Sum-rule bounds on the polarizability of OF⁻

OF⁻ has a bond of 1.52 Å, with z pointing from O to F. Ĥ is the Coulomb Hamiltonian of 6 electrons (12 more are frozen) in 6 orbitals: 5σ² 2π⁴ of Hartree–Fock (RHF) in aug-cc-pVDZ, and the 3 virtual combinations spanning their coupled response to an electric field along x. Its rounded integrals define a finite-basis problem, not the continuum one. Energies are in Eh, with totals counted from E(RHF) = −174.180 Eh. The Fock levels are 5σ −0.311 (69% on F), 2π −0.172 (85% on O), v₁ 0.576, v₂ 0.971 and v₃ 1.368. Percentages are uncertified weights of orbitals on atoms and, below, of vectors in excitations i → a of the RHF determinant (only the largest are listed).

ψ is the lowest of 52 ¹A₁ states (in C₂v). An excited state n, at ω above it, has strength s = |⟨n|X|ψ⟩|², where X sums the electrons' coordinates. Bound α_xx = 2Σs/ω in atomic units, from the sums m_k = Σsωᵏ, which are expectation values in ψ, and a sharp floor under ω. Bounds are rounded outwards. Widths are taken from the printed bounds; other table entries, intermediate steps and diagnostics use unrounded values.

X takes ψ into 43 excited ¹B₁ states, as 45% 2π → v₁, 31% 2π → v₃ and 23% 5σ → v₂. The lowest (99% 2π → v₁) has ω ≥ Δ = 0.452. Both ψ and Δ come from an untimed diagonalization, and are then verified. The sums are m₀ = 2.18595, m₁ = 1.81929, m₂ = 1.76006 and m₃ = 1.86209. Putting every ω at Δ gives Unsöld's α_xx ≤ 2m₀/Δ = 4.3719/0.452 ≈ 9.68. The mean is a₁ = m₁/m₀ = 0.83227, so by convexity α_xx ≥ 4.3719/0.83227 ≈ 5.25. With the variance b₁² = m₂/m₀ − a₁² ≈ 0.11250, the worst case is a 2×2 matrix with elements a₁, b₁ and a* that has one level at Δ. That needs a* = 0.452 + 0.11250/(0.83227 − 0.452) ≈ 0.748, so α_xx ≤ 4.3719/(0.83227 − 0.11250/0.7479) ≈ 6.42. From m₃ the true element is a₂ ≈ 0.7831, and 4.3719/(0.83227 − 0.11250/0.7831) ≈ 6.348 is a lower bound again. In general the sums through m_2k fix k Lanczos steps, and α_xx = 2m₀/(a₁ − b₁²/(a₂ − b₂²/…)). As the derivatives of 1/ω alternate in sign, this is too low when cut off after a_k (Gauss), and too high when closed by the a* that puts a pole at Δ (Radau):
k | a_k | b_k | a* | α_xx ≥ | ≤ | width/middle
1 | 0.8323 | 0.3354 | 0.7479 | 5.25 | 6.42 | 20%
2 | 0.7831 | 0.1622 | 1.199 | 6.348 | 6.388 | 0.63%
3 | 1.604 | 0.8229 | 2.124 | 6.3774 | 6.3848 | 0.12%
4 | 2.451 | 0.7372 | 2.115 | 6.38353 | 6.38443 | 0.014%

The 4 steps take 0.3 ms. At k = 2, Gauss puts the rounded strengths 1.013 at 0.471 and 1.173 at 1.144, and Radau 0.932 at 0.452, 0.988 at 1.066 and 0.266 at 1.296. The uncertified spectrum's main lines are 0.928 at 0.452 (99% 2π → v₁), 0.395 at 0.966 (98% 5σ → v₂) and 0.855 at 1.178 (98% 2π → v₃). Radau's pole at Δ gives 65% of its bound, and the real level 64% of α_xx. The upper side has 8.1% of the unrounded slack. The oscillator strengths sum to 2m₁ = 3.64, against 6 active electrons.

For comparison, coupled Hartree–Fock with all electrons and all of aug-cc-pVDZ gives α_xx = 9.89 (uncertified). At a frequency ν < 0.452, 2/ω becomes 1/(ω − ν) + 1/(ω + ν). At k = 4, the ν² coefficient of α_xx lies in [21.941, 21.987], and α_xx(ν) in:
ν | k = 1 | k = 2 | k = 4
0.14 | [5.40, 6.90] | [6.796, 6.863] | [6.8556, 6.8578]
0.27 | [5.87, 8.90] | [8.56, 8.83] | [8.795, 8.808]
0.41 | [6.93, 26.40] | [20.0, 25.9] | [25.19, 25.78]

Changing O–F from 1.52 Å, with new orbitals:
O–F | Δ | m₀ | a₁ | b₁ | α_xx at k = 1 | at k = 4
1.30 Å | 0.376 | 2.165 | 0.7339 | 0.352 | [5.90, 7.71] | [7.6052, 7.6086]
1.80 Å | 0.538 | 2.136 | 0.9876 | 0.351 | [4.32, 5.12] | [5.10611, 5.10629]
2.10 Å | 0.542 | 2.003 | 1.062 | 0.433 | [3.77, 4.69] | [4.63379, 4.63444]
2.40 Å | 0.484 | 2.008 | 0.9816 | 0.450 | [4.09, 5.33] | [5.2261, 5.2275]

So α_xx is lower at 2.10 Å than at any other value shown.